Order of two Bloch levels at Z in a tetragonal lattice with space group P4̄b2

A particle in the infinite continuum has H = −∇² + V, with

V = C₁ + 0.6 C₂ − 0.6 C₃
C₁ = cos z
C₂ = sin 2x sin y − sin x sin 2y
C₃ = cos 2x sin z − cos 2y sin z

The coordinates are the phases bᵢ·r of the cell's reciprocal basis, so ∇² = ∂x² + ∂y² + 1.5∂z², with energies in units of ħ²b₁²/2m. Reciprocal vectors G = (h, j, l) have integer entries, and |G|² = h² + j² + 1.5l².

At Bloch vector k = (0, 0, 1/2), sector A is even under (x, y, z) → (−x + π, y + π, z), and odd under (y, −x, −z). Sector B is even under (−x + π, y + π, z) and (−y + π, −x + π, −z). Bound their lowest levels, E_A and E_B, and Δ = E_B − E_A.

Bounds are rounded outwards (lower ones down, upper ones up). Percentages and bounds on Δ come from the printed numbers.

Term by term V ≥ −(1×1 + 0.6×2 + 0.6×2) = −3.4, and subdividing the cell proves V ≥ v = −1.96.

Sector A has symmetrized waves of kinetic energy 0.375, 2.375, 3.375, …, of which eight are needed.

function | kinetic energy t | mean square
f₁ = sin(z/2) | 0.375 | 1/2
f₂ = sin(3z/2) | 3.375 | 1/2
f₃ = cos 2x cos(z/2) − cos 2y cos(z/2) | 4.375 | 1/2
f₄ = sin 2x sin y sin(z/2) − sin x sin 2y sin(z/2) | 5.375 | 1/4
f₅ = cos 2x cos(3z/2) − cos 2y cos(3z/2) | 7.375 | 1/2
f₆ = sin 2x sin y sin(3z/2) − sin x sin 2y sin(3z/2) | 8.375 | 1/4
f₇ = sin(5z/2) | 9.375 | 1/2
f₈ = cos 2x cos(5z/2) − cos 2y cos(5z/2) | 13.375 | 1/2

C₁f₁ = −(1/2) f₁ + (1/2) f₂
C₂f₁ = f₄
C₃f₁ = (1/2) f₃ − (1/2) f₅
Vf₁ = −0.5 f₁ + 0.5 f₂ − 0.3 f₃ + 0.6 f₄ + 0.3 f₅
C₁f₂ = (1/2) f₁ + (1/2) f₇
C₂f₂ = f₆
C₃f₂ = (1/2) f₃ − (1/2) f₈
Vf₂ = 0.5 f₁ − 0.3 f₃ + 0.6 f₆ + 0.5 f₇ + 0.3 f₈

So f₁ has energy θ = 0.375 − 0.5 = −0.125, and squared couplings (after normalization) w₂ = 0.5² = 0.25, w₃ = 0.3² = 0.09, w₄ = 0.6²/2 = 0.18 and w₅ = 0.3² = 0.09. Orthogonal to f₁ and f₂, H ≥ t + v ≥ 2.375 − 1.96 = 0.415. So E = −0.285 is a lower bound if the Schur complement of H − E on f₁ and f₂ is nonnegative. Each other function lowers that by at most the product of its couplings over t + v − E, which leaves 1/2 × [[a, b], [b, c]], with
a = 0.16 − 0.09/2.7 − 0.18/3.7 − 0.09/5.7 ≥ 0.0622
c = 3.66 − 0.09/2.7 − 0.18/6.7 − 0.25/7.7 − 0.09/11.7 ≥ 3.5596
|b| = |0.5 − 0.09/2.7| ≤ 0.4667
As a > 0 and ac ≥ b², E_A ≥ −0.285. From above, f₁ + u f₂ has energy (−0.125 + u + 3.375 u²)/(1 + u²), and u = −0.14 gives E_A ≤ −0.195.

Sector B starts at t = 0.375, 2.375, 3.375, …, of which eight are needed.

function | t | mean square
g₁ = cos(z/2) | 0.375 | 1/2
g₂ = cos(3z/2) | 3.375 | 1/2
g₃ = cos 2x sin(z/2) − cos 2y sin(z/2) | 4.375 | 1/2
g₄ = sin 2x sin y cos(z/2) − sin x sin 2y cos(z/2) | 5.375 | 1/4
g₅ = cos 2x sin(3z/2) − cos 2y sin(3z/2) | 7.375 | 1/2
g₆ = sin 2x sin y cos(3z/2) − sin x sin 2y cos(3z/2) | 8.375 | 1/4
g₇ = cos(5z/2) | 9.375 | 1/2
g₈ = cos 2x sin(5z/2) − cos 2y sin(5z/2) | 13.375 | 1/2

C₁g₁ = (1/2) g₁ + (1/2) g₂
C₂g₁ = g₄
C₃g₁ = (1/2) g₃ + (1/2) g₅
Vg₁ = 0.5 g₁ + 0.5 g₂ − 0.3 g₃ + 0.6 g₄ − 0.3 g₅
C₁g₂ = (1/2) g₁ + (1/2) g₇
C₂g₂ = g₆
C₃g₂ = −(1/2) g₃ + (1/2) g₈
Vg₂ = 0.5 g₁ + 0.3 g₃ + 0.6 g₆ + 0.5 g₇ − 0.3 g₈

Here θ = 0.375 + 0.5 = 0.875, and w₂ = 0.5² = 0.25, w₃ = 0.3² = 0.09, w₄ = 0.6²/2 = 0.18 and w₅ = 0.3² = 0.09. Keeping g₁ and g₂, with E = 0.414 below 2.375 − 1.96:
a = 0.461 − 0.09/2.001 − 0.18/3.001 − 0.09/5.001 ≥ 0.338
c = 2.961 − 0.09/2.001 − 0.18/6.001 − 0.25/7.001 − 0.09/11.001 ≥ 2.8421
|b| = |0.5 + 0.09/2.001| ≤ 0.545
As a > 0 and ac ≥ b², E_B ≥ 0.414. From above, g₁ + u g₂ has energy (0.875 + u + 3.375 u²)/(1 + u²), and u = −0.19 gives E_B ≤ 0.779.

So far 0.609 ≤ Δ ≤ 1.064, which already puts A lower. Now let P project on a sector's n functions of least kinetic energy, listed above or not. Ritz's upper bound ignores the rest. Schur's lower bound keeps the couplings to them, but lowers V to −1.96 among them. Aronszajn's lowers W = V + 1.96 ≥ 0 to WP(PWP)⁻¹PW, and also bounds the second level, which Temple's inequality needs.

sector | n | Ritz (upper) | Schur | Aronszajn | Temple | (upper − best lower)/splitting | time
A | 1 | −0.12 | −0.37 | −0.34 | −1.26 | 23% | 5 ms
A | 3 | −0.195 | −0.285 | −0.279 | −0.374 | 8.8% | 5 ms
A | 8 | −0.242 | −0.264 | −0.263 | −0.303 | 2.2% | 3 ms
A | 18 | −0.25794 | −0.25845 | −0.25844 | −0.26116 | 0.053% | 6 ms
A | 44 | −0.2583798 | −0.2583846 | −0.2583845 | −0.2584316 | 0.00049% | 10 ms
B | 1 | 0.88 | 0.41 | 0.41 | no bound | 49% | 4 ms
B | 3 | 0.78 | 0.62 | 0.63 | 0.53 | 16% | 3 ms
B | 8 | 0.706 | 0.688 | 0.689 | 0.661 | 1.8% | 4 ms
B | 18 | 0.69376 | 0.69284 | 0.69286 | 0.68856 | 0.095% | 6 ms
B | 44 | 0.6929761 | 0.6929691 | 0.6929692 | 0.6929043 | 0.00073% | 10 ms

Hence 0.9513490 ≤ Δ ≤ 0.9513606, and A is lower. Among all the levels at this k (uncertified), E_A is band 1 and E_B is band 5.

First-order perturbation theory gives Δ = 1. Second order gives −0.125 − 0.25/3 − 0.09/4 − 0.18/5 − 0.09/7 ≈ −0.2797 for A, which is provably too low, by about 2.2% of |Δ|. For B it gives 0.875 − 0.25/3 − 0.09/4 − 0.18/5 − 0.09/7 ≈ 0.7203, which is provably too high, by about 2.9% of |Δ|.

Against E_B ≈ 0.69297, at n = 8 the Ritz value, 0.70554, is 0.01257 too high and the Schur bound, 0.68840, is 0.00457 too low. The omitted part of the state has mean kinetic energy 7.9 and mean potential −0.2 (uncertified), where the bound assumes −1.96. Giving every omitted function the least of their kinetic energies, 7.375, makes the Schur bound 0.68608, which multiplies its error by 1.5. Using the floor −3.4 instead makes the Schur bound 0.68155, which multiplies its error by 2.5.